Bottom of the lowest band, from local energies, in a body-centred tetragonal lattice with space group I4/m

A particle in the infinite continuum has H = −∇² + V, where

V = −2.5 C₁ − 1.5 C₂
C₁ = cos x cos z + cos y cos z
C₂ = cos(2x + y) cos z + cos(x − 2y) cos z

The coordinates are the phases bᵢ·r of the conventional cell's reciprocal basis, so ∇² = ∂x² + ∂y² + 0.25∂z², with energies in units of ħ²b₁²/2m. Reciprocal vectors G = (h, j, l) have integer entries with h + j + l even, and |G|² = h² + j² + 0.25l². Bound the least energy E₀, which is measured from V's mean.

Bounds are rounded outwards (lower ones down, upper ones up). Percentages come from the printed numbers.

Term by term, V ≥ v = −(2.5×2 + 1.5×2) = −8. To improve on E₀ ≥ −8, write H = (∇ + ∇S)†·(∇ + ∇S) + ε, with S real and periodic. Here ε = V + ∇²S − |∇S|² is the local energy of exp(−S). The first term is nonnegative and annihilates exp(−S), so min ε ≤ E₀ ≤ max ε (Barta).

Build S from C₁ and C₂. Each symmetrized wave C below has −∇²C = tC, so its coefficient in ∇Cᵢ·∇Cⱼ is that in CᵢCⱼ times (tᵢ + tⱼ − t)/2.

wave | t | size at most
C₁ | 1.25 | 2
C₂ | 5.25 | 2
C₃ = cos 2z | 1 | 1
C₄ = cos x cos y | 2 | 1
C₅ = cos x cos y cos 2z | 3 | 1
C₆ = cos 2x + cos 2y | 4 | 2
C₇ = cos 2x cos 2z + cos 2y cos 2z | 5 | 2
C₈ = cos 2x cos 2y | 8 | 1
C₉ = cos 2x cos 2y cos 2z | 9 | 1
C₁₀ = cos(3x + y) + cos(x − 3y) | 10 | 2
C₁₁ = cos(3x − y) + cos(x + 3y) | 10 | 2
C₁₂ = cos(3x + y) cos 2z + cos(x − 3y) cos 2z | 11 | 2
C₁₃ = cos(3x − y) cos 2z + cos(x + 3y) cos 2z | 11 | 2
C₁₄ = cos(4x + 2y) + cos(2x − 4y) | 20 | 2
C₁₅ = cos(4x + 2y) cos 2z + cos(2x − 4y) cos 2z | 21 | 2

C₁² = 1/2 + (1/2) C₃ + C₄ + C₅ + (1/4) C₆ + (1/4) C₇, so |∇C₁|² = 5/8 + (3/8) C₃ + (1/4) C₄ − (1/4) C₅ − (3/16) C₆ − (5/16) C₇
C₁C₂ = (1/2) C₄ + (1/2) C₅ + (1/4) C₆ + (1/4) C₇ + (1/2) C₈ + (1/2) C₉ + (1/4) C₁₀ + (1/4) C₁₂, so ∇C₁·∇C₂ = (9/8) C₄ + (7/8) C₅ + (5/16) C₆ + (3/16) C₇ − (3/8) C₈ − (5/8) C₉ − (7/16) C₁₀ − (9/16) C₁₂
C₂² = 1/2 + (1/2) C₃ + (1/2) C₁₁ + (1/2) C₁₃ + (1/4) C₁₄ + (1/4) C₁₅, so |∇C₂|² = 21/8 + (19/8) C₃ + (1/8) C₁₁ − (1/8) C₁₃ − (19/16) C₁₄ − (21/16) C₁₅

For S = s₁C₁ + s₂C₂, ε has mean −0.625 s₁² − 2.625 s₂², and its terms include C₁ times −2.5 − 1.25 s₁ and C₂ times −1.5 − 5.25 s₂.

The coefficients −2 and −2/7 would make ∇²S cancel V. Tuned for a term-by-term estimate, S = −0.28 C₂ gives
ε = −0.2058 − 2.5 C₁ − 0.03 C₂ − 0.1862 C₃ − 0.0098 C₁₁ + 0.0098 C₁₃ + 0.0931 C₁₄ + 0.1029 C₁₅.
The waves add up to at most 5.678 in size, so E₀ ≥ −5.89.

Tuned for the true minimum, S = −1.3 C₁ − 0.12 C₂ gives
ε = −1.09405 − 0.875 C₁ − 0.87 C₂ − 0.66795 C₃ − 0.7735 C₄ + 0.1495 C₅ + 0.219375 C₆ + 0.469625 C₇ + 0.117 C₈ + 0.195 C₉ + 0.1365 C₁₀ − 0.0018 C₁₁ + 0.1755 C₁₂ + 0.0018 C₁₃ + 0.0171 C₁₄ + 0.0189 C₁₅.
Subdivision proves −3.78 ≤ ε ≤ 3.5 everywhere.

Since min ε is concave in S, it can be maximized numerically, and then proved by subdivision. The listed waves join S in order of their terms' sizes in the last ε above. The shortfall is measured from the upper end of −3.2592 ≤ E₀ ≤ −3.2591, which Ritz's method and a Schur complement give in 504 fully symmetric functions (the ground state is positive, so it has that symmetry).

waves in S | rounded coefficients of C₁, C₂ | E₀ ≥ | relative shortfall | time
C₁ and C₂ | −1.3, −0.11 | −3.76 | 15% | 0.2 s
+ C₄, C₇ | −1.3, −0.08 | −3.69 | 13% | 0.5 s
+ C₃, C₆, C₁₂ | −1.5, −0.12 | −3.43 | 5.2% | 2.4 s
+ C₅, C₈, C₉, C₁₀, C₁₁, C₁₃, C₁₄, C₁₅ | −1.5, −0.16 | −3.327 | 2.1% | 1.3 s

Second-order perturbation theory gives −2.5²×(1/2)/1.25 − 1.5²×(1/2)/5.25 ≈ −2.714, which is provably too high, by about 17% of |E₀|.

Scale V by λ, and compare the first row's bound and relative shortfall with those of the Schur complement on the 11 functions of least t, which lowers λV among the rest to a floor proved afresh for each λ. Barta's bounds use the unrounded coefficients.

λ | E₀ at most | floor of λV | rounded coefficients in S | Barta | Schur
0.25 | −0.19805 | −2 | −0.44, −0.055 | −0.433 (119%) | −0.19846 (0.21%)
1 | −3.2591 | −8 | −1.3, −0.11 | −3.76 (15%) | −3.62 (11%)
4 | −21.74 | −32 | −3.2, −0.18 | −22.26 (2.4%) | −29.4 (35%)
16 | −106.77 | −128 | −7.1, −0.30 | −107.29 (0.49%) | −139 (30%)

Barta's bound is the higher only at λ = 4 and 16.